19 spin-polarized electrons in a three-dimensional parabolic dot

N = 19 spin-polarized electrons have H = Σ½(pᵢ² + rᵢ²) + ΣV(rᵢⱼ) on ℝ³, in oscillator units, with V = 0.5/r for each of 171 pair distances r. This is Hooke's atom with ω = 4 in atomic units. E is the ground-state energy.

Bounds are rounded outwards (lower ones down, upper ones up). Gaps come from the printed numbers.

Filling shells gives 1 × 1.5 + 3 × 2.5 + 6 × 3.5 + 9 × 4.5 = 70.5 for V = 0, of which 69 is internal. Keeping fractions x of the internal kinetic energy and y of the trap leaves 69√(xy).

Tangent: convexity in r² gives 1/r ≥ 3/(2 × 3.05) − r²/(2 × 3.05³). Over 171 pairs that uses 19 × 0.5/3.05³ = 0.33483 of the trap, so E ≥ 1.5 + 69√0.66517 + 128.25/3.05, at least 99.82.

Pairs: give them 0.05 of the kinetic energy and 0.38 of the trap, as 0.1p²/19 + 0.38r²/38 + 0.5/r each. Its levels are certified to be at least 0.2704 in odd states. So E ≥ 1.5 + 69√(0.95 × 0.62) + 171 × 0.2704 ≥ 100.69. Giving them everything, as Hall and Post do, yields 86.31.

Onsager: centre a countercharge 19 on the centre of mass, ρ = 0, filling a ball of radius 2.95. Its potential is at least 28.5(1 − ρ²/26.1075)/2.95, and its self-energy is 216.6/2.95. Spreading each electron in a ball of radius 2.95/∛19 costs at most 0.9∛19/2.95. As field energy is positive, ΣV + 0.37005 × ½Σρᵢ² ≥ 0.5 × (110.136 − 15.468) up to rounding, so E ≥ 1.5 + 69√0.62995 + 47.334, at least 103.59.

From above, average the C(10, 9) determinants of least quanta at internal frequency Ω. By relative quanta q, with 1/r in units of √(Ω/2π):
q | pairs | ⟨1/r⟩ | product
1 | 1269/16 | 4/3 | 105.750
3 | 555/8 | 1 | 69.375
5 | 357/16 | 5/6 | 18.594
The sum is 193.719, so the energy is 1.5 + 34.5(Ω + 1/Ω) + 38.641√Ω, and Ω = 0.78 gives E ≤ 106.77.

Relative to the shift 106.77 − 70.5, the gaps are 19% for the tangent, 17% for pairs and 8.8% for Onsager, so 103.59 ≤ E ≤ 106.77.

For other N:
N | free | tangent point | tangent bound | radius | Onsager | Ω | upper
9 | 26.5 | 2.65 | 33.45 | 2.65 | 33.84 | 0.85 | 34.97
18 | 66 | 3.05 | 92.42 | 2.95 | 95.70 | 0.79 | 98.67
20 | 75 | 3.1 | 107.37 | 3 | 111.67 | 0.78 | 115.05
38 | 177 | 3.55 | 283.13 | 3.4 | 301.84 | 0.71 | 309.78